Ranking eight arrangements of LiH₄⁵⁺ at R = 1.5 bohr

Two electrons (three for doublets and quartets) move in the continuum around fixed charges Z = 3, 1, 1, 1 and 1. In atomic units Ĥ is the sum of h = −∇²/2 − ΣZ/r for each electron and the Coulomb energies among the electrons and among the centres. With R = 1.5, the shapes are:
(a) Li is the apex of a square pyramid with every edge R, and H(1), H(2), H(3) and H(4) go round its base (C4v, with H(1) at (1.06, 0, −0.45))
(b) Li, H(1), H(2), H(3) and H(4) go round a regular pentagon of side R (C2v, in the yz plane)
(c) Li, H(2), H(3) and H(4) form a regular tetrahedron, at a distance R from H(1) at its centre (C3v)
(d) H(1), H(2), H(3) and H(4) form a regular tetrahedron, at a distance R from Li at its centre (Td)
(e) the equilateral triangles Li–H(1)–H(2) and Li–H(3)–H(4), of side R, point in opposite directions from Li, in one plane, with H(1) on the same side as H(3) (D2h, in the xy plane, with Li at (0, 0, 0) and H(1) at (−1.30, 0.75, 0))
(f) the equilateral triangles Li–H(1)–H(2) and Li–H(3)–H(4), of side R, point in opposite directions from Li, in perpendicular planes (D2d, with H(1) at (0.53, −0.53, 1.30))
(g) H(1), H(2), H(3) and H(4) follow each other at steps of 60° on a circle of radius R about Li (C2v, in the yz plane)
(h) H(1), H(2), Li, H(3) and H(4) form a planar zigzag with bonds R and angles of 120° (C2v, in the yz plane)
How are their lowest singlets, triplets, doublets and quartets ordered?

Bounds are rounded outwards (lower ones down, upper ones up). Widths come from the printed bounds.

Each shape's own Coulomb energy, and certified bounds on its lowest one-electron levels, are:

shape | centres' energy | lower bounds on the levels of h
(a) | 4·1/1.5 + 4·3/1.5 + 2·1/2.1213 ≈ 11.609 | 1a₁ −7.214, 2a₁ −4.433, 1e −3.879
(b) | 3·1/1.5 + 2·3/1.5 + 3·1/2.427 + 2·3/2.427 ≈ 9.708 | 1a₁ −6.687, 2a₁ −3.998, 1b₂ −3.647
(c) | 3·1/1.5 + 3/1.5 + 3·1/2.4495 + 3·3/2.4495 ≈ 8.899 | 1a₁ −6.417, 2a₁ −4.088, 1e −3.140
(d) | 4·3/1.5 + 6·1/2.45 ≈ 10.449 | 1a₁ −7.169, 1t₂ −3.649, 2a₁ −3.472
(e) | 2·1/1.5 + 4·3/1.5 + 2·1/2.598 + 2·1/3 ≈ 10.770 | 1ag −7.174, 1b₃u −4.023, 2ag −3.626
(f) | 2·1/1.5 + 4·3/1.5 + 4·1/2.806 ≈ 10.759 | 1a₁ −7.172, 1b₂ −4.023, 2a₁ −3.621
(g) | 3·1/1.5 + 4·3/1.5 + 2·1/2.598 + 1/3 ≈ 11.103 | 1a₁ −7.188, 2a₁ −4.125, 1b₂ −4.002
(h) | 2·1/1.5 + 2·3/1.5 + 1/2.598 + 2·3/2.598 + 2·1/3.969 + 1/5.196 ≈ 8.724 | 1a₁ −6.622, 1b₂ −3.585, 2a₁ −3.441

The electrons' repulsion is positive, so filling those levels gives a lower bound, called bare. Bazley's bound restores part of the repulsion, by the Cauchy–Schwarz inequality 1/r₁₂ ≥ (Q r₁₂ Q)⁻¹ on a set Q of orbital pairs. Correlated Gaussians give the upper bound. If that lies below Bazley's bound ρ on the next level of the same symmetry (or a later one, if several are treated together), their residual, weighted by the inverse kinetic energy, gives a third lower bound (Temple and Lehmann). The lowest singlet has no node and so is totally symmetric, while for other spins the lower bounds are taken over every symmetry and Gaussians are tried in the likeliest. The leading configurations' weights are uncertified. Energies below include the centres' own, unrounded. Each enclosure's width is divided by the difference between the table's highest and lowest upper bounds, and braces group overlapping enclosures.

singlet | lowest found | bare | Bazley | best enclosure | width
(a) | ¹A₁ (1a₁)² 95% | −2.819 | −1.279 | [−1.1442297, −1.1441960] | 0.0020%
(b) | ¹A₁ (1a₁)² 95% | −3.666 | −2.114 | [−1.9611890, −1.9611741] | 0.00091%
(c) | ¹A₁ (1a₁)² 95% | −3.936 | −2.400 | [−2.259496, −2.259363] | 0.0081%
(d) | ¹A₁ (1a₁)² 97% | −3.889 | −2.299 | [−2.1635615, −2.1634708] | 0.0055%
(e) | ¹Ag (1ag)² 96% | −3.579 | −1.991 | [−1.8570650, −1.8570473] | 0.0011%
(f) | ¹A₁ (1a₁)² 96% | −3.586 | −1.998 | [−1.8673500, −1.8673364] | 0.00083%
(g) | ¹A₁ (1a₁)² 96% | −3.273 | −1.711 | [−1.5694191, −1.5694015] | 0.0011%
(h) | ¹A₁ (1a₁)² 96% | −4.520 | −2.948 | [−2.7889320, −2.7888921] | 0.0024%

So (h) < (c) < (d) < (b) < (f) < (e) < (g) < (a), with (h) the lowest of these by at least 0.5293961. Of 28 comparisons with the upper bounds, the bare bounds settle 0, Bazley's 24 and the best 28. Without the centres' energy the order is (a) < (g) < (e) < (f) < (d) < (b) < (h) < (c).

triplet | lowest found | bare | Bazley | best enclosure | width
(a) | ³A₁ 1a₁ 2a₁ 99% | −0.038 | 0.681 | [0.695564, 0.695730] | 0.0098%
(b) | ³A₁ 1a₁ 2a₁ 97% | −0.977 | −0.383 | [−0.366578, −0.366448] | 0.0077%
(c) | ³A₁ 1a₁ 2a₁ 98% | −1.607 | −1.008 | [−0.998281, −0.997997] | 0.017%
(d) | ³T₂ 1a₁ 1t₂ 98% | −0.369 | 0.372 | [0.384077, 0.384261] | 0.011%
(e) | ³B₃u 1ag 1b₃u 98% | −0.428 | 0.304 | [0.320610, 0.320721] | 0.0066%
(f) | ³B₂ 1a₁ 1b₂ 98% | −0.437 | 0.296 | [0.309946, 0.310102] | 0.0092%
(g) | ³A₁ 1a₁ 2a₁ 98% | −0.210 | 0.498 | [0.517409, 0.517702] | 0.017%
(h) | ³B₂ 1a₁ 1b₂ 97% | −1.483 | −0.830 | [−0.803527, −0.802790] | 0.044%

So (c) < (h) < (b) < (f) < (e) < (d) < (g) < (a), with (c) the lowest of these by at least 0.194470. Of 28 comparisons with the upper bounds, the bare bounds settle 13, Bazley's 27 and the best 28. Without the centres' energy the order is (a) < (g) < (e) < (f) < (b) < (d) < (c) < (h).

doublet | lowest found | bare | Bazley | best enclosure | width
(a) | ²A₁ | −7.252 | −4.232 | [−4.1263, −4.0553] | 6.8%
(b) | ²A₁ | −7.664 | −4.942 | [−4.8081, −4.7672] | 3.9%
(e) | ²B₃u | −7.602 | −4.573 | [−4.4322, −4.4200] | 1.2%
(f) | ²B₂ | −7.609 | −4.579 | [−4.4730, −4.4294] | 4.2%
(g) | ²A₁ | −7.398 | −4.402 | [−4.325, −4.216] | 10%
(h) | ²B₂ | −8.105 | −5.275 | [−5.160, −5.0941] | 6.3%

No doublet was sought for (c) or (d). For the others (h) < (b) < {(f), (e)} < (g) < (a), with (h) the lowest of these by at least 0.2860. Of 15 comparisons with the upper bounds, the bare bounds settle 0, Bazley's 13 and the best 14. Without the centres' energy the order is (a) < (g) < {(f), (e)} < (b) < (h).

quartet | lowest found | bare | Bazley | best enclosure | width
(a) | ⁴E | −3.917 | −1.929 | [−1.929, −1.8879] | 3.1%
(b) | ⁴B₂ | −4.624 | −2.901 | [−2.901, −2.8621] | 2.9%
(e) | ⁴B₃u | −4.054 | −2.238 | [−2.2220, −2.2107] | 0.84%
(f) | ⁴B₂ | −4.058 | −2.242 | [−2.242, −2.2167] | 1.9%
(g) | ⁴B₂ | −4.212 | −2.259 | [−2.259, −2.2155] | 3.2%
(h) | ⁴B₂ | −4.924 | −3.276 | [−3.276, −3.2350] | 3.0%

No quartet was sought for (c) or (d). For the others (h) < (b) < {(g), (f), (e)} < (a), with (h) the lowest of these by at least 0.3340. Of 15 comparisons with the upper bounds, the bare bounds settle 0, Bazley's 12 and the best 12. Without the centres' energy the order is (a) < (g) < {(f), (e)} < (b) < (h).